Onsager's bound for 180 ions in an anisotropic harmonic trap

180 classical point ions move in three dimensions, each of charge q = 1. A pair at distance r has the energy qq′/r, and the trap gives each particle (x² + 4y² + 4z²)/2. Enclose the lowest energy E₀.

Bounds are rounded outwards (lower ones down, upper ones up), and the balanced spring constants down. Gaps come from the printed bounds.

Onsager's idea is to smear each charge over a ball of radius a. By Newton's theorem that can only lower the repulsions, and it adds the self-energy 3q²/(5a). The result is a charged fluid, whose energy is convex in its density, so it can't lie below the fluid's equilibrium.

The fluid. A uniform ellipsoid with charge Q = 180 cancels the trap if its semi-axes have the product 3Q/9 = 60 and its depolarizing factors are 1/9, 4/9 and 4/9. The semi-axes X, Y, Z = 8.04677, 2.73065, 2.73065 balance spring constants of 0.99999, 3.99997, 3.99997, just below the true ones, which keeps the bound valid. Its energy is 0.9Q² R_F(X², Y², Z²) = 29160 × 0.23037316 ≈ 6717.681, with Carlson's elliptic integral.

Smearing also raises a particle's trap energy by (9/10)qa². The two costs are least at a³ = (1/3)q, when the ball has the fluid's density, and then total 0.9q²/a. So a = 0.6934, and with the unrounded a each particle costs 1.29802. Subtracting 233.644 gives E₀ ≥ 6484.03.

The best of 189 numerical descents gives 6484.03 ≤ E₀ ≤ 6487.11. Smearing adds 17.31 to each of its second moments Σqx², which the table compares with the fluid's.
axis | fluid's edge | farthest particle | fluid's moment | crystal's | smeared crystal's
x | 8.05 | 7.52 | 2331 | 2313 | 2330
y | 2.73 | 2.19 | 268.4 | 251.4 | 268.7
z | 2.73 | 2.23 | 268.4 | 251.5 | 268.8

Overlapping balls account for 17.1% of the gap (uncertified, from unrounded values): 728 pairs within 1.39, the closest at 1.08. The rest is the smeared crystal's energy above the fluid's. Relative to the correlation energy, 230.6, by which the crystal undercuts the 6717.681 of the fluid, the gap is 1.3%. Other shapes, each at its best size, do no better:
smearing | lower bound | gap
hollow spheres | 6472.3 | 6.4%
Gaussian clouds | 6476.1 | 4.8%

By the virial theorem the trap holds a third of E₀, so in any ground state its energy is between 2161.34 and 2162.37.